Intermediate Hamiltonians for the Lorentzian-screened Coulomb potential

In the continuum in three dimensions, H = −½∇² + V(r) in atomic units, with V(r) = −1/(r(1 + 0.0005r²)). Bound the lowest level E with ℓ = 1, by splitting off a solvable Coulomb Hamiltonian H₀ and projecting the rest on N functions. Errors, in brackets, are relative to the binding energy.

Bounds are rounded outwards (lower ones down, upper ones up), and the Sturmians' κ and Z in the safe direction. Errors come from the printed numbers.

Write H = H₀ + W with W > 0. By Cauchy–Schwarz, W ≥ Σ|i⟩(B⁻¹)ᵢⱼ⟨j| for any N functions, where Bᵢⱼ = ⟨i|1/W|j⟩. Bazley takes H₀'s lowest eigenstates, so the levels are bounded below by those of an N×N matrix, but capped at the first level of H₀ that is left out. Ritz's upper bound uses ⟨i|W|j⟩ in place of B⁻¹. Integrals and eigenvalues are enclosed in interval arithmetic, and errors are measured from the middle of a validated node count's interval. The tables give that matrix's lowest eigenvalue, the cap, and the resulting bounds.

For ℓ = 1, −0.122563448 < E < −0.122563447, and the next level is between −0.050007 and −0.050006. The base potential −1.05/r leaves W = (1.05 − 2000/(2000 + r²))/r. H₀'s levels begin −441/3200, −49/800 and −441/12800, and its first two reduced radial functions are r²e^(−21r/40) and (1 − 7r/40)r²e^(−7r/20). In the first, ⟨1/W⟩ ≈ 72.2176, whose inverse 0.0138470 replaces ⟨W⟩ ≈ 0.0154620. For N = 2, with normalized functions, B ≈ [[72.2176, −11.0729], [−11.0729, 94.6351]] and B⁻¹ ≈ [[0.0141000, 0.00164979], [0.00164979, 0.0107599]].
N | matrix's lowest | cap | lower | Ritz | lower, next level
1 | −0.12397 | −49/800 | −0.1240 (1.2%) | −0.12235 (0.17%) | −0.0613 (23%)
2 | −0.12375 | −441/12800 | −0.1238 (1.0%) | −0.12243 (0.11%) | −0.05046 (0.91%)
3 | −0.12367 | −0.02205 | −0.1237 (0.93%) | −0.12245 (0.093%) | −0.05046 (0.91%)
4 | −0.12363 | −49/3200 | −0.1237 (0.93%) | −0.122463 (0.082%) | −0.05045 (0.89%)
6 | −0.12359 | −441/51200 | −0.1236 (0.85%) | −0.122471 (0.075%) | −0.05044 (0.87%)

The deeper base −3.9/r, tuned for N = 6, has the levels −1.90125, −0.845 and −0.4753125. In its lowest state, ⟨1/W⟩ ≈ 0.441877, whose inverse 2.26307 replaces ⟨W⟩ ≈ 2.82814. For N = 2, with normalized functions, B ≈ [[0.4418768, −0.1561326], [−0.1561326, 1.102414]] and B⁻¹ ≈ [[2.38229, 0.337399], [0.337399, 0.954885]].
N | matrix's lowest | cap | lower | Ritz | lower, next level
1 | 0.3618 | −0.845 | −0.845 (589%) | 0.93 (859%) | −0.845 (1590%)
2 | −0.0896 | −0.4753125 | −0.476 (288%) | −0.070 (43%) | −0.476 (852%)
3 | −0.121737 | −0.3042 | −0.305 (149%) | −0.1202 (1.9%) | −0.305 (510%)
4 | −0.122799 | −0.21125 | −0.212 (73%) | −0.12230 (0.21%) | −0.212 (324%)
6 | −0.122801 | −0.118828 | −0.12281 (0.20%) | −0.12230 (0.21%) | −0.1189 (138%)
The cap sets the lower bound on E at N = 1, 2, 3 and 4.

Bound Coulomb states are not complete, but the Sturmians Sₙ, which are r² e^(−κr) times Laguerre polynomials orthonormal in the weight 1/r, are. With a base −Z/r, they make H₀ + ½κ² diagonal, with entries κ(n + 2) − Z for n = 0, 1, …. Projecting W on Sₙ/r then proves E ≥ −½κ² if that diagonal plus B⁻¹ is positive, and no omitted entry is negative. Any Z ≥ 1 keeps W positive, and Z is taken about as large as the omitted entries allow. The Ritz column uses its own κ, at which −½κ² is its result. For N = 1, κ = 0.4951069 and Z = 1.48 give the entries −0.4897862 and 0.0053207, and B⁻¹ ≈ 0.489786217 lifts the first to 1.7×10⁻⁸. For N = 2, κ = 0.495102935 and Z = 1.98 give the entries −0.98979413, −0.494691195 and 0.00041174. Then B ≈ [[1.0102176204, 0.0097895829444], [0.0097895829444, 0.99628463677]], and the sum [[0.00018585973, −0.0097276329], [−0.0097276329, 0.50913361]] has determinant 5.9×10⁻¹⁰.
N | κ | Z | lower | Sturmian Ritz | time
1 | 0.4951069 | 1.48 | −0.1225655 (0.0017%) | −0.122514 (0.040%) | 60 ms
2 | 0.495102935 | 1.98 | −0.122563459 (9.4×10⁻⁶%) | −0.1225619 (0.0013%) | 0.2 s
From below, one Sturmian beats the best result with six bound states.